An infinite checkered ladder of CaSe, with a cell of 10.4 bohr and model ions

The chain runs along x with period a = 10.4 bohr, and each cell holds Ca at (0, 2.6, 0), (1/2, −2.6, 0) and Se at (0, −2.6, 0), (1/2, 2.6, 0), given as (x/a, y, z) with y and z in bohr. The atoms are clamped model ions, with Z = 2, r_c = 1.75 for Ca, and Z = 6, r_c = 0.85 for Se. They repel as point charges, and attract an electron by −Z[erf(2r/r_c + 2) + erf(2r/r_c − 2)]/2r. Electrons, N = 16 per cell, move in all of three-dimensional space with kinetic energy p²/2 and repulsion 1/r (atomic units). Bound the ground-state energy per cell, e, in the limit of long periodic supercells. Then do the same for a second geometry (alternating linear chain), with N = 8. That chain runs along x with period a = 9.9 bohr, and each cell holds Ca at (0, 0, 0) and Se at (1/2, 0, 0), given as (x/a, y, z) with y and z in bohr.

Bounds are rounded outwards (lower ones down, upper ones up). Gaps, percentages and bounds on energy differences come from the printed numbers.

From below. Replace the repulsion by erf(r/s)/r with s = 1.6, which is smaller and has a positive Fourier transform. Its energy then lies above its tangent at any reference charge (Onsager). Neutralize each ion by Gaussian clouds ∝ exp(−r²/w²), with the charges Ca 2 (w = 3.4); Se 6 (w = 1.6). The electrons become independent, and a cloud of charge q adds q erf(r/√(w² + s²))/r to its ion's potential, which makes it short-ranged:

r | 0.5 | 1 | 2 | 3 | 4
Ca | 0.51 | 0.36 | −0.11 | −0.16 | −0.066
Se | 1.5 | −1.3 | −0.63 | −0.12 | −0.019

The constants per cell are −N/(s√π) = −5.642 for the electrons' self-energy, −15.549 for the clouds', and 1.043 from the leftover repulsions Σqq′ erfc(d/√(w² + w′² + s²))/d between sites at distance d. They come from these pairs, at unrounded d:

pair | d | number per cell | energy
Ca–Se | 5.200 | 6 | 0.994
Ca–Ca | 7.354 | 2 | 0.044
Se–Se | 7.354 | 2 | 0.002
Ca–Ca | 10.40 | 2 | 0.003
others | – | – | 0.0002

Neumann walls can only lower the levels, so cut space at a centred tube of cross-section 15 × 10. Outside it the potential exceeds −0.053, so nothing there lies below the Fermi level, −0.129. Each screened ion's potential is negative from the walls on, so adding its mirror images lowers the potential inside and makes it periodic. Those bands are certified with 4444 cosine and plane waves, where a Schur complement for the others costs 0.0099, and on 15 k-points, where concavity in k costs 0.0032. With both allowances they sum to at least −4.155, and the occupied ones, with all but the farthest waves' part of that complement, are:

band | parity | near k = 0 | sampled range | electrons | energy
1 | even in z | −0.572 | −0.572 to −0.567 | 2 | −1.141
2 | even in z | −0.562 | −0.567 to −0.562 | 2 | −1.128
3 | even in z | −0.190 | −0.196 to −0.190 | 2 | −0.387
4 | even in z | −0.173 | −0.194 to −0.173 | 2 | −0.365
5 | even in z | −0.152 | −0.152 to −0.139 | 2 | −0.295
6 | odd in z | −0.152 | −0.152 to −0.138 | 2 | −0.294
7 | even in z | −0.143 | −0.143 to −0.136 | 2 | −0.278
8 | odd in z | −0.129 | −0.138 to −0.129 | 2 | −0.263
The energies total −4.151. Concavity, the farthest waves and rounding take off another 0.004.

From above. Take Bloch orbitals that vanish on the walls (3843 waves, periodic parts frozen around each of 5 k-points). Confining the electric field to the tube can only raise its energy (Thomson), which bounds the electrostatics by an Ewald sum over mirror images, whose cores only repel. The freezing damps exchange at separation r by no more than a factor 1 − (r/28)², and what lies beyond is negative and dropped.

trial state | kinetic | ions and Hartree ≤ | exchange ≤ | e ≤ | time
unpolarized | 7.012 | −22.283 | −4.527 | −19.79 | 4 s

The lower bound depends on the clouds as follows, each with its own s. The sums list the three constants in the order above, and gaps are relative to the trial state's exchange energy.

clouds | s | constants + bands | e ≥ | gap to −19.79, over 4.527 | time
points (w = 0) | 2.4 | −3.761 − 18.806 + 0.030 − 4.240 | −26.78 | 154% | 10 s
Ca 2 (w = 3.4); Se 6 (w = 1.6) | 1.6 | −5.642 − 15.549 + 1.043 − 4.155 | −24.31 | 100% | 10 s

At fixed clouds, s trades two losses, measured here in the best trial state: the dropped repulsion erfc(r/s)/r, mirror images included, and the energy of the density's fluctuations about its mean.

s | dropped repulsion | fluctuations | constants + bands | e ≥
0.72 | 0.392 | 8.35 | −12.538 − 18.036 + 0.793 − 1.107 | −30.89
1.1 | 0.915 | 4.36 | −8.206 − 17.061 + 0.876 − 1.746 | −26.14
1.6 | 1.89 | 2.27 | −5.642 − 15.549 + 1.043 − 4.155 | −24.31
2 | 2.85 | 1.48 | −4.514 − 14.318 + 1.224 − 7.166 | −24.78
2.4 | 3.88 | 1.02 | −3.761 − 13.155 + 1.451 − 10.352 | −25.82

The walls can also be moved in. The spreads are the electrons' uncertified rms y and z.

tube | potential outside ≥ | e ≥ (Neumann) | spread | e ≤ (Dirichlet) | spread
11 × 6 | −0.59 | −29.66 | some at the floor | −18.33 | 2.73, 1.13
13 × 8 | −0.17 | −24.59 | some at the floor | −19.53 | 2.86, 1.31
15 × 10 | −0.053 | −24.31 | 2.92, 1.45 | −19.79 | 2.92, 1.41

So −24.31 ≤ e ≤ −19.79, a gap of 0.283 per electron. Per cell it is 100% of the trial exchange energy and 23% of the upper bound's size. Narrowing the tube to 11 × 6 costs 5.35 below and 1.46 above, and there the proved floor outside, which is not sharp, limits the Fermi level. At s = 1.6 the two losses make up 41.8% and 50.2% of the gap, and the band sum's allowances 0.3%, which leaves 7.7% for the rest.

The second chain. With s = 1.6 and the clouds Ca 2 (w = 3.6); Se 6 (w = 1.6), the pair terms include 0.483 from 2 Ca–Se at 4.950 and 0.004 from 1 Ca–Ca at 9.900. In a tube of 10 × 10, the floor outside is −0.032 and the bands fill to −0.135:

band | parity | near k = 0 | sampled range | electrons | energy
1 | even in y, even in z | −0.564 | −0.564 to −0.563 | 2 | −1.127
2 | even in y, even in z | −0.174 | −0.190 to −0.174 | 2 | −0.364
3 | even in y, odd in z | −0.141 | −0.141 to −0.135 | 2 | −0.276
4 | odd in y, even in z | −0.141 | −0.141 to −0.135 | 2 | −0.276
The energies total −2.043. Concavity, the farthest waves and rounding take off another 0.003.

trial state | kinetic | ions and Hartree ≤ | exchange ≤ | e ≤ | time
unpolarized | 3.499 | −11.109 | −2.256 | −9.86 | 4 s

clouds | s | constants + bands | e ≥ | gap to −9.86, over 2.256 | time
points (w = 0) | 2.4 | −1.881 − 9.403 + 0.017 − 2.111 | −13.38 | 156% | 3 s
Ca 2 (w = 3.6); Se 6 (w = 1.6) | 1.6 | −2.821 − 7.752 + 0.487 − 2.046 | −12.14 | 101% | 3 s

s | dropped repulsion | fluctuations | constants + bands | e ≥
0.72 | 0.194 | 4.18 | −6.269 − 8.993 + 0.393 − 0.486 | −15.36
1.1 | 0.451 | 2.19 | −4.103 − 8.506 + 0.425 − 0.810 | −13.00
1.6 | 0.930 | 1.14 | −2.821 − 7.752 + 0.487 − 2.046 | −12.14
2 | 1.39 | 0.741 | −2.257 − 7.138 + 0.553 − 3.511 | −12.36
2.4 | 1.88 | 0.511 | −1.881 − 6.559 + 0.631 − 5.058 | −12.87

tube | potential outside ≥ | e ≥ (Neumann) | spread | e ≤ (Dirichlet) | spread
6 × 6 | −0.31 | −13.20 | some at the floor | −8.87 | 1.13, 1.13
8 × 8 | −0.095 | −12.27 | 1.50, 1.50 | −9.68 | 1.31, 1.31
10 × 10 | −0.032 | −12.14 | 1.48, 1.48 | −9.86 | 1.42, 1.42

So −12.14 ≤ e ≤ −9.86, a gap of 0.285 per electron. Per formula unit (2 in the first cell and 1 in the second), the second energy minus the first lies between −2.25 and 2.30, though the upper bounds alone differ by 0.04.